The ground-state spin of Mn₉ as a ring of 9

All 9 sites are Mn²⁺ (s = 5/2). H = Σ J Sᵢ·Sⱼ over 9 bonds (model values, cm⁻¹):
J = 4 on 1–2, 1–9, 2–3, 3–4, 4–5, 5–6, 6–7, 7–8, 8–9
Without diagonalizing, which total spin from 1/2 to 45/2 has the least energy E(S)? M is the total Sᶻ.

Bounds are rounded outwards (lower ones down, upper ones up). Differences and the percentage come from the printed bounds.

Lieb–Mattis fails on the loop 1–2–3–4–5–6–7–8–9–1, with its 9 antiferromagnetic bonds. A best collinear state turns 2, 4, 6, 8 down and frustrates 1–9, for an energy −225 + 2×25 = −175 and |M| = 5/2.

S(A) sums the spins on the sites A, and a ⊗ b → c gives the sizes of two spins and of their sum. In a coupled state Sᵢ acts as gᵢS(A) (projection theorem), with g = 1 at first. Joining A to B adds the energy K times the product S(A)·S(B), where K = Σ J gᵢgⱼ over the bonds between them:
  Align S(1,8) to 5: g = 1/2.
  Align S(2,4) to 5: g = 1/2.
  Align S(5,7) to 5: g = 1/2.
  S(2,4) with S₃, 5 ⊗ 5/2 → 5/2: product (8.75 − 30 − 8.75)/2 = −15, K = 2×4×(1/2) = 4, energy −60; g scales by (30 − 15)/8.75 = 12/7 and −5/7.
  S(1,8) with S₉, 5 ⊗ 5/2 → 5/2: product (8.75 − 30 − 8.75)/2 = −15, K = 2×4×(1/2) = 4, energy −60; g scales by (30 − 15)/8.75 = 12/7 and −5/7.
  S(1,8,9) with S(2,3,4), 5/2 ⊗ 5/2 → 3: product (12 − 8.75 − 8.75)/2 = −2.75, K = 4×(6/7)×(6/7) = 144/49, energy −396/49; g scales by 1/2 and 1/2.
  S(1,2,3,4,8,9) with S₆, 3 ⊗ 5/2 → 11/2: product (35.75 − 12 − 8.75)/2 = 7.5, K = 0, energy 0; g scales by (12 + 7.5)/35.75 = 6/11 and 5/11.
  S(1,2,3,4,6,8,9) with S(5,7), 11/2 ⊗ 5 → 1/2: product (0.75 − 35.75 − 30)/2 = −32.5, K = 2×4×(18/77)×(1/2) + 2×4×(5/11)×(1/2) = 212/77, energy −6890/77.
So min E ≤ −2×60 − 396/49 − 6890/77 < −217.56, with S = 1/2. A matrix-product state certifies E(1/2) ≤ −249.26. Any sector with a lower bound above that is out.

Split H − 16M into solvable pieces, whose minima add up to a lower bound. M′ is a piece's own M:
  4 S₁·S₂ − 8M′ is least at 5/2 ⊗ 5/2 → 1: 4×(−7.75) − 8×1 = −39; likewise S₁·S₉, S₂·S₃, S₃·S₄, S₄·S₅, S₅·S₆, S₆·S₇, S₇·S₈ and S₈·S₉
The pieces' fields total 2×8 = 16 on every site. The sum is −9×39 = −351, so at M = S, E(S) ≥ −351 + 16S. That reaches −249.26 at S ≈ 6.36, and excludes S ≥ 13/2.

A moment bound minimizes ⟨H⟩ requiring only ⟨O†O⟩ ≥ 0 for spin polynomials O of a given degree (at degree 3, scalars and vectors on connected sites), and that S² acts as S(S+1) in the moments used. Optimality adds two facts about a sector's lowest state: ⟨[H, Sᵢ·Sⱼ×Sₖ]⟩ = 0, and ⟨[O, [H, O]]⟩ ≥ 0 for O = Σ c Sᵢ·Sⱼ. Certified bounds on E(S) (costs are for S = 1/2), with a dash where one wasn't run:
S | multiplets | degree 1 (4 moments, <0.1 s) ≥ | degree 2 (54, <0.1 s) ≥ | + optimality (54, 0.1 s) ≥ | + degree 3 (114, 0.2 s) ≥ | trial ≤
1/2 | 26,775 | −295.36 | −251.29 | −251.06 | −250.04 | −249.26
3/2 | 50,904 | −292.78 | −248.90 | −248.60 | −247.60 | −245.65
5/2 | 70,146 | −288.47 | −244.78 | – | – | –
7/2 | 83,000 | −282.43 | −238.82 | – | – | –
9/2 | 88,900 | −274.67 | −230.93 | – | – | –
11/2 | 88,200 | −265.19 | −221.14 | – | – | –
The spins not listed are already excluded.

Degree 1 removes none; degree 2 removes S = 3/2 to 11/2. E(1/2) is enclosed to 0.78 cm⁻¹ (0.31% of 249.26). So the ground state has S = 1/2, and not the collinear 5/2. The lowest level of another spin lies between −247.6 + 249.26 = 1.66 and −245.65 + 250.04 = 4.39 cm⁻¹ higher.

Uncertified, symmetrized ⟨Sᵢ·Sⱼ⟩ at S = 1/2 in the last relaxation (trial state in brackets), for one bond of each symmetry class: −6.95 (−6.92) on 1–2.